Stark shift of 1,3-disiletane at 50 kV/cm

Treat 1,3-disiletane (SMILES C1[SiH2]C[SiH2]1), in one puckered conformation, as a rigid rotor with principal axes a, b and c, ignoring nuclear spin and any torsion or inversion (whose tunnelling can average away a component of a real dipole). Its calculated dipole (B3LYP/def2-SVPD) is 0.27 D along the c axis. With no angular momentum about the field, a state is a function of the field's direction n = (x, y, z) in the frame (a, b, c). In GHz, with its rounded rotational constants, a coupling of 0.5034 per D·kV/cm and L = −i n×∇ on the unit sphere,

H = 7.14 L_x² + 3.94 L_y² + 2.82 L_z² − 6.8z.

Bound its lowest eigenvalue E, and how well 50 kV/cm orients the dipole. All claims are about this model, not about experiment.

Bounds, including derived ones and any figure marked "at least", are rounded outwards (lower ones down, upper ones up). Gaps and percentages come from the printed bounds.

The field term alone gives E ≥ −6.8. To use the kinetic energy, take Barta's bound E ≥ min Hψ/ψ with ψ = exp(k·n). The linear part of this local energy is (11.08k_z − 6.8)z, when k_x = k_y = 0, and the rest is −7.14(n×k)_x² − 3.94(n×k)_y² − 2.82(n×k)_z². Cancelling the linear part, with k ≈ (0, 0, 0.614), proves E ≥ −2.69. The better choice k = (0, 0, 0.48) has

Hψ/ψ ≈ −1.4816z − 0.9078x² − 1.6451y².

Add 1.646(x² + y² + z² − 1), which is zero, and complete the squares:

0.7382x² + 0.000944y² + 1.646(z − 0.4501)² − 1.9794.

Done in exact fractions, this gives E ≥ −1.980.

From above, k = (0, 0, 0.57) has |⟨n⟩| = coth 2|k| − 1/(2|k|) = 0.3506836, with |k| = 0.5700000, and energy (0.3506836/0.5700000)(5.54·0.57² − 6.8·0.57). Hence E ≤ −1.2772.

For a convergent ladder, keep the spherical harmonics up to J, and within the rest replace the field term by its minimum, −6.8. That lowers H and leaves only shell J + 1 coupled; higher shells lie above 2.82(J + 2)(J + 3) − 6.8. At J = 0 the coupled levels solve E = −6.8²/[3(4.280 − E)], the rest of shell 1 lies at −0.040 and 3.160, and the bound is the least of all these.

J | lower | Ritz (upper) | gap/|E| | time
0 | −2.4 | 0 | 187% | 5 ms
1 | −1.296 | −1.250 | 3.6% | 5 ms
2 | −1.28535 | −1.28508 | 0.021% | 6 ms
3 | −1.2853114 | −1.2853108 | 4.7×10⁻⁵% | 6 ms
4 | −1.2853114 | −1.2853113 | 7.8×10⁻⁶% | 7 ms

So the exponentials miss E by 54% from below and 0.63% from above, and the ladder passes them at J = 1 and J = 2. Second-order perturbation theory, −(6.8²/11.08)/3 = −1.391, is too low by at least 0.10. Harmonic libration about the field, with quanta 7.320 and 9.854, gives half their sum less 6.8, or 1.787, too high by at least 3.0.

E is concave in the field, and its slope against the relative field is −6.8⟨cos⟩, for the angle between dipole and field. At 49.5 and 50.5 kV/cm it is at least −1.26149 and −1.30932, against at most −1.28531 midway. So (−1.26149 + 1.28531)/0.01 ≤ 6.8⟨cos⟩ ≤ (−1.28531 + 1.30932)/0.01, and for 1,3-disiletane ⟨cos⟩ lies in [0.3502, 0.3531]. The next eigenvalue of this H, 6.76 above E without a field, lies in [6.278704, 6.278705] by the last row's matrices, which is 7.56401 to 7.56402 above it.

Gaps and ratios use the printed bounds unless stated. Intermediate decimals and uncertified values are each rounded from full precision. The comparisons with E use the table's best bounds, which are tighter than the worked exponentials'.